Casimir bounds for spins 1/2 on a trivalent cage of 2 triangles, 3 quadrilaterals and 5 hexagons

All 16 sites have spin s = 1/2. H = Σ J Sᵢ·Sⱼ over 24 bonds:
J = 3 on 1–8, 2–3, 2–5, 3–4, 4–10, 5–6, 6–12, 10–11, 11–14, 12–13, 13–14, 15–16
J = 1 on 1–2, 1–3, 4–5, 6–7, 7–8, 7–16, 8–9, 9–10, 9–16, 11–12, 13–15, 14–15
Bound E₀, the lowest of its 65,536 energies, by splitting H into solvable pieces.

Bounds are rounded outwards (lower ones down, upper ones up). Gaps, the slack and its shares come from the printed numbers.

If H is a sum of pieces, E₀ is at least the sum of their lowest eigenvalues. S(A) sums the spins on the sites A, so S(A)² = Σ s(s+1) + 2Σ Sᵢ·Sⱼ. Two such spins of sizes a and b, coupled to c (written a ⊗ b → c), have S(A)·S(B) = [c(c+1) − a(a+1) − b(b+1)]/2. Images are under the 4 symmetries generated by (2 3)(4 5)(6 10)(7 9)(11 12)(13 14) and (1 15)(2 13)(3 14)(4 11)(5 12)(8 16).

Minimizing each bond, E₀ ≥ −12×(1/2)×(1/2 + 1) − 12×3×(1/2)×(1/2 + 1) = −36. That would need S₁·S(2,3,8) = −3×0.75 = −2.25, below its minimum −1.25.

A star is a site with some of its neighbours. A linear program shares the couplings among stars:
  S₁·S(2,3,8) ≥ −(1/2)×(3/2 + 1) = −1.25; likewise S₁₅·S(13,14,16)
  0.5 S₄·S(3,5,10) ≥ −0.5×(1/2)×(3/2 + 1) = −0.625; likewise S₅·S(2,4,6), S₁₁·S(10,12,14) and S₁₂·S(6,11,13)
  S₆·S(5,7,12) ≥ −(1/2)×(3/2 + 1) = −1.25; likewise S₁₀·S(4,9,11)
  1.5 S₂·S(3,5) ≥ −1.5×(1/2)×(1 + 1) = −1.5; likewise S₃·S(2,4), S₁₃·S(12,14) and S₁₄·S(11,13)
  S₄·S(3,10) ≥ −(1/2)×(1 + 1) = −1; likewise S₅·S(2,6), S₁₁·S(10,14) and S₁₂·S(6,13)
  0.5 S₆·S(5,12) ≥ −0.5×(1/2)×(1 + 1) = −0.5; likewise S₁₀·S(4,11)
  S₈·S(1,7) ≥ −(1/2)×(1 + 1) = −1; likewise S₈·S(1,9), S₁₆·S(7,15) and S₁₆·S(9,15)
Pairs in several pieces get their full J: 3×1 = 3 on 1–8; 2×1.5 = 3 on 2–3; 1.5 + 1 + 0.5 = 3 on 2–5; 2×0.5 = 1 on 4–5; 2×1 + 2×0.5 = 3 on 4–10 (and pairs equivalent by symmetry). So E₀ ≥ −2×1.25 − 4×0.625 − 2×1.25 − 4×1.5 − 4×1 − 2×0.5 − 4×1 = −22.5. No weights do better: ⟨Sᵢ·Sⱼ⟩ = −0.25 on 1–2, 1–3, 4–5, 6–7, 7–8, 7–16, 8–9, 9–10, 9–16, 11–12, 13–15, 14–15; −0.75 on 1–8, 15–16; −0.5 on 2–3, 2–5, 3–4, 4–10, 5–6, 6–12, 10–11, 11–14, 12–13, 13–14 obeys all such inequalities at this energy. But it makes S(1,2,3)² = 2.25 + 2×(−2×0.25 − 0.5) = 0.25, below its minimum 0.75.

Adding triangles:
  0.5 S₄·S(3,5,10) ≥ −0.5×(1/2)×(3/2 + 1) = −0.625; likewise S₅·S(2,4,6), S₁₁·S(10,12,14) and S₁₂·S(6,11,13)
  S₆·S(5,7,12) ≥ −(1/2)×(3/2 + 1) = −1.25; likewise S₁₀·S(4,9,11)
  S₈·S(1,7,9) ≥ −(1/2)×(3/2 + 1) = −1.25; likewise S₁₆·S(7,9,15)
  0.5 S(1,2,3)² ≥ 0.5×(1/2)×(3/2) = 0.375; likewise S(13,14,15)²
  S₂·S(3,5) ≥ −(1/2)×(1 + 1) = −1; likewise S₃·S(2,4), S₁₃·S(12,14) and S₁₄·S(11,13)
  1.5 S₄·S(3,10) ≥ −1.5×(1/2)×(1 + 1) = −1.5; likewise S₅·S(2,6), S₁₁·S(10,14) and S₁₂·S(6,13)
  2 S₁·S₈ ≥ −2×(1/2)×(1/2 + 1) = −1.5; likewise S₁₅·S₁₆
Pairs in several pieces get their full J: 2 + 1 = 3 on 1–8; 3×1 = 3 on 2–3; 1.5 + 1 + 0.5 = 3 on 2–5, 4–10; 2×0.5 = 1 on 4–5 (and pairs equivalent by symmetry). Subtract the squares' s(s+1) terms, 3×0.75 = 2.25. So E₀ ≥ −4×0.625 − 2×1.25 − 2×1.25 + 2×0.375 − 4×1 − 4×1.5 − 2×1.5 − 2.25 = −22. Bicliques such as S(2,4)·S(3,5) gain nothing.

Any state's mean energy bounds E₀ from above. A collinear state with 2, 4, 6, 8, 11, 13, 16 down frustrates 1–3, 9–10, 14–15 and gives −12×0.75 − 9×0.25 + 3×0.25 = −10.5. In a coupled state Sᵢ acts as gᵢS(A) (projection theorem), with g = 1 at first. Joining A to B adds the energy K times the product S(A)·S(B), where K = Σ J gᵢgⱼ over the bonds between them:
  Align S(3,5) to 1: g = 1/2.
  Align S(11,13) to 1: g = 1/2.
  S₁ with S₈, 1/2 ⊗ 1/2 → 0: product (0 − 0.75 − 0.75)/2 = −0.75, K = 3, energy −2.25.
  S(11,13) with S₁₄, 1 ⊗ 1/2 → 1/2: product (0.75 − 2 − 0.75)/2 = −1, K = 2×3×(1/2) = 3, energy −3; g scales by (2 − 1)/0.75 = 4/3 and −1/3.
  S₁₅ with S₁₆, 1/2 ⊗ 1/2 → 0: product (0 − 0.75 − 0.75)/2 = −0.75, K = 3, energy −2.25.
  S₆ with S(11,13,14), 1/2 ⊗ 1/2 → 1: product (2 − 0.75 − 0.75)/2 = 0.25, K = 0, energy 0; g scales by 1/2 and 1/2.
  S₂ with S(3,5), 1/2 ⊗ 1 → 1/2: product (0.75 − 0.75 − 2)/2 = −1, K = 2×3×(1/2) = 3, energy −3; g scales by (0.75 − 1)/0.75 = −1/3 and 4/3.
  S(2,3,5) with S₁₀, 1/2 ⊗ 1/2 → 1: product (2 − 0.75 − 0.75)/2 = 0.25, K = 0, energy 0; g scales by 1/2 and 1/2.
  S(2,3,5,10) with S₄, 1 ⊗ 1/2 → 1/2: product (0.75 − 2 − 0.75)/2 = −1, K = 3×(1/3) + 1×(1/3) + 3×(1/2) = 17/6, energy −17/6; g scales by (2 − 1)/0.75 = 4/3 and −1/3.
  S(2,3,4,5,10) with S₇, 1/2 ⊗ 1/2 → 1: product (2 − 0.75 − 0.75)/2 = 0.25, K = 0, energy 0; g scales by 1/2 and 1/2.
  S(2,3,4,5,7,10) with S₉, 1 ⊗ 1/2 → 1/2: product (0.75 − 2 − 0.75)/2 = −1, K = 1×(1/3) = 1/3, energy −1/3; g scales by (2 − 1)/0.75 = 4/3 and −1/3.
  S(6,11,13,14) with S₁₂, 1 ⊗ 1/2 → 1/2: product (0.75 − 2 − 0.75)/2 = −1, K = 3×(1/2) + 1×(1/3) + 3×(1/3) = 17/6, energy −17/6; g scales by (2 − 1)/0.75 = 4/3 and −1/3.
  S(2,3,4,5,7,9,10) with S(6,11,12,13,14), 1/2 ⊗ 1/2 → 0: product (0 − 0.75 − 0.75)/2 = −0.75, K = 3×(8/27)×(2/3) + 1×(2/3)×(2/3) + 3×(4/9)×(4/9) = 44/27, energy −11/9.
So E₀ ≤ −2×2.25 − 2×3 − 2×17/6 − 1/3 − 11/9 = −319/18, with S = 0.

method | certified E₀ | relative gap to −18.976
24 bonds | ≥ −36.000 | 90%
+ 64 stars | ≥ −22.500 | 19%
+ 2 triangles | ≥ −22.000 | 16%
+ 3 bicliques | ≥ −22.000 | 16%
+ mixtures of S(A)², S(B)², S(A)·S(B) on pairs, ≤ 6 connected sites, stars or bicliques (0.3 s) | ≥ −21.751 | 15%
SDP, ⟨O†O⟩ ≥ 0 for O linear in the spins (38 moments, <0.1 s) | ≥ −32.319 | 70%
SDP, O quadratic (1466 moments, 4 s) | ≥ −19.177 | 1.1%
collinear | ≤ −10.500 | 45%
coupled | ≤ −17.722 | 6.6%
matrix-product state (80 multiplets kept, S = 1, 1 s) | ≤ −18.976 | 0

Uncertified ⟨Sᵢ·Sⱼ⟩, averaged over images, in the matrix-product state (coupled state in brackets): −0.020 (0.000) on 1–2, −0.689 (−0.750) on 1–8, −0.481 (−0.500) on 2–3, −0.437 (−0.417) on 2–5, −0.235 (−0.333) on 4–5, −0.436 (−0.324) on 4–10, −0.114 (−0.333) on 6–7, −0.176 (0.000) on 7–8. The last split's slack, −18.976 + 22 = 3.024, divides among its pieces by how far their means in that state (from unrounded correlations) exceed their minima:
piece | mean | minimum | share with images
1.5 S₄·S(3,10) | −1.31 | −1.5 | 25%
S₆·S(5,7,12) | −0.986 | −1.25 | 17%
0.5 S(1,2,3)² | 0.605 | 0.375 | 15%
S₈·S(1,7,9) | −1.04 | −1.25 | 14%
S₂·S(3,5) | −0.918 | −1 | 11%
0.5 S₄·S(3,5,10) | −0.554 | −0.625 | 9%
2 S₁·S₈ | −1.38 | −1.5 | 8%
Rounding makes the shares total 99%.